The saturation field of the ionic Hubbard model on a chain with pentagons and five sites per cell

Spin-½ electrons move on an infinite one-dimensional lattice with sites A, B, C, D and E in each cell. Each cell's bonds, with the far end's cell offset in brackets, are of three types:
  α: A–B, A–E
  β: B–C, D–E, C–B(1), D–E(1)
  γ: C–D
Coordination numbers are 2 for A, and 3 for B, C, D and E.

  H = −Σ_bonds t T_ij + Σ_sites [U d_i + ε n_i],

with T_ij = Σ_σ (c†_iσ c_jσ + h.c.), n_i = n_i↑ + n_i↓ and d_i = n_i↑ n_i↓. Here t = 1 and U = 10; ε = −1 on A; ε = 1 on B, C, D and E. There is n = 1 electron per site. A field adds −ω times the total Sᶻ. What is the least ω = ω_c at which the state with all spins up is a ground state?

Bounds are rounded outwards (lower ones down, upper ones up), and Lanczos's values of Δ up. Percentages come from the printed bounds.

A lower bound on ω_c. The polarized state cannot hop, and is an eigenstate of H with energy 0.6 per site. If one flipped spin changes H by Δ, a dilute gas of them wins for ω < −Δ. Apply −S⁻_B + S⁻_C − S⁻_D + S⁻_E, summed over the cells R with phase exp(ikR) at k = 0. Lanczos's recursion from this state has the diagonal elements 0, 10, 860/87, ≈9.4546, ≈6.2989 and squared couplings 11, 87/11, ≈15.147, ≈11.695. Numbers marked ≈ are rounded from exact fractions, which the later steps use. Two vectors give Δ = 5 − √(25 + 11) ≤ −1.0000, and further ones −1.0636, −1.0738 and −1.0760.
A larger basis has every configuration, up to translation, that H reaches in a few steps from a flip within one site. With 145 of them, the lowest Δ is about −1.082 at k = 0, −1.069 at π/6, −1.033 at π/3, −0.977 at π/2, −0.904 at 2π/3, −0.828 at 5π/6 and −0.798 at π. At k = 0 the proved bounds are:
steps | configurations | ω_c is at least
1 | 19 | 1.0124
2 | 45 | 1.0771
3 | 69 | 1.0813
4 | 95 | 1.0816
Going on to 295 configurations adds nothing at this precision.
The flip can also fall apart. A hole at k = 0 changes H by at most −3.5615, and a distant down electron at k = 0 by at most 7.7076, which together prove nothing.

An upper bound. Spread the terms of one cell of H − ωSᶻ − μ Σ n_i over equivalent places in a cluster operator h, or in several (I, II, …). The whole is then a positive sum of symmetric copies of these, so if all spins up is lowest in each, it is an exact ground state. The table has the least ω for which this was proved, with each type of term's total shared equally and with the shares optimized. In equal sharing, each of several clusters counts once for every symmetric copy that it has per cell. The equivalent sites are B ~ E and C ~ D. Sites are named by position, so B1 is site B of cell 1.
row | sites | bonds | equal weights | optimized | excess over 1.0816 | seconds
(a) | C0 D0; A0 B0; B0 C0 | 1γ; 1α; 1β | 2.811 | 2.550 | 136% | <0.1
(b) | A0 B0 C0; B0 C0 D0 | 1α 1β; 1β 1γ | 2.557 | 1.917 | 77% | 0.2
(c) | A0 B0 C0 D0 | 1α 1β 1γ | 2.817 | 1.798 | 66% | 0.1
(d) | A0 B0 C0 D0 E0 | 2α 2β 1γ | 1.709 | 1.709 | 58% | 0.1
(e) | A0 B0 C0 D0 B1 | 1α 2β 1γ | 2.508 | 1.499 | 39% | 0.2
(f) | C0 D0 A1 B1 C1 E1 | 2α 3β 1γ | 1.750 | 1.351 | 25% | 1
(g) | B0 C0 D0 A1 B1 C1 | 1α 3β 1γ | 2.365 | 1.316 | 22% | 0.9
(h) | C0 D0 A1 B1 C1 D1 E1 | 2α 4β 2γ | 1.324 | 1.324 | 22% | 2

Row (a), with sites numbered from 1 as listed, has bonds γ 12 in I, α 12 in II and β 12 in III. At ω = 2.55 and μ = 3.262, take
  h on I = −T_12 + 7.712(d_1 + d_2)/2 − 3.117(n_1 + n_2)/2 − 1.7(Sᶻ_1 + Sᶻ_2)/2.
  h on II = −2 T_12 + 10 d_1 + 1.438 d_2 − 4.262 n_1 + 0.02 n_2 − 2.55 Sᶻ_1 − 1.7 Sᶻ_2.
  h on III = −4 T_12 + 18.562 d_1 + 12.288 d_2 − 4.544 n_1 − 1.407 n_2 − 3.4 Sᶻ_1 − 3.4 Sᶻ_2.
All spins up has −3.967, −6.367 and −9.351. With Sᶻ lower by ½, 1, 3/2, … the lowest levels exceed that by about 0.98, 0.00002, 1.83, 1.70 on I; 0.09, 0.0002, 2.53, 4.25 on II; 0.38, 0.0002, 3.78, 6.80 on III. So ω_c ≤ 2.55.

Row (b) has bonds α 12, β 23 in I and β 12, γ 23 in II. At ω = 1.92 and μ = 5.974, take
  h on I = −2 T_12 − 1.411 T_23 + 10 d_1 + 14.178 d_2 + 0.163 d_3 − 6.974 n_1 − 7.275 n_2 − 0.39 n_3 − 1.92 Sᶻ_1 − 1.973 Sᶻ_2 − 1.036 Sᶻ_3.
  h on II = −2.589 T_12 − T_23 + 5.822 d_1 + 20.092 d_2 − 0.255 d_3 − 2.673 n_1 − 9.68 n_2 + 0.122 n_3 − 1.867 Sᶻ_1 − 2.335 Sᶻ_2 − 0.469 Sᶻ_3.
All spins up has −17.1035 and −14.5665. The levels exceed that by about 0.002, 0.003, 0.64, 1.35, 3.84, 4.93 on I; 0.0009, 0.002, 0.22, 0.57, 4.15, 4.67 on II. So ω_c ≤ 1.92. The table's 1.917 has a separate certificate, not shown, with less rounded coefficients.

Row (f) has bonds α 34 36, β 14 26 45, γ 12. At ω = 1.36 and μ = 5.849, take
  h = −1.316 T_34 − 0.684 T_36 − 2.391 T_14 − 0.31 T_26 − 1.299 T_45 − T_12 + 10 d_3 + 20.074 d_4 − 0.074 d_6 + 15.272 d_1 + 4.438 d_2 + 0.29 d_5 − 6.849 n_3 − 9.772 n_4 + 0.074 n_6 − 7.234 n_1 − 2.139 n_2 − 0.325 n_5 − 1.36 Sᶻ_3 − 2.352 Sᶻ_4 − 0.368 Sᶻ_6 − 1.542 Sᶻ_1 − 0.556 Sᶻ_2 − 0.622 Sᶻ_5.
All spins up has −29.645. The levels exceed that by about 0.005, 0.007, 0.02, 0.07, 0.33, 0.49, 1.22, 1.52, 2.60, 3.00, 6.24, 6.80. So ω_c ≤ 1.36. The table's 1.351 has a separate certificate.

Row (g) has bonds α 45, β 12 25 56, γ 23. At ω = 1.32 and μ = 5.857, take
  h = −2 T_45 − 0.935 T_12 − 2.139 T_25 − 0.926 T_56 − T_23 + 10 d_4 + 1.011 d_1 + 18.989 d_5 + 18.857 d_2 + 1.296 d_3 − 0.153 d_6 − 6.857 n_4 − 0.418 n_1 − 9.296 n_5 − 9.251 n_2 − 0.573 n_3 + 0.11 n_6 − 1.32 Sᶻ_4 − 0.391 Sᶻ_1 − 2.249 Sᶻ_5 − 1.797 Sᶻ_2 − 0.436 Sᶻ_3 − 0.407 Sᶻ_6.
All spins up has −29.585. The levels exceed that by about 0.001, 0.004, 0.06, 0.19, 0.35, 0.49, 0.79, 1.06, 2.58, 2.85, 6.17, 6.60. So ω_c ≤ 1.32. The table's 1.316 has a separate certificate.

Row (g) is best, and equal weights reach only 1.324. Result: 1.0816 ≤ ω_c ≤ 1.316. So no larger complex can lie more than 0.2344 per flip below the best of the trial states. The upper bound comes from the separate certificate for row (g).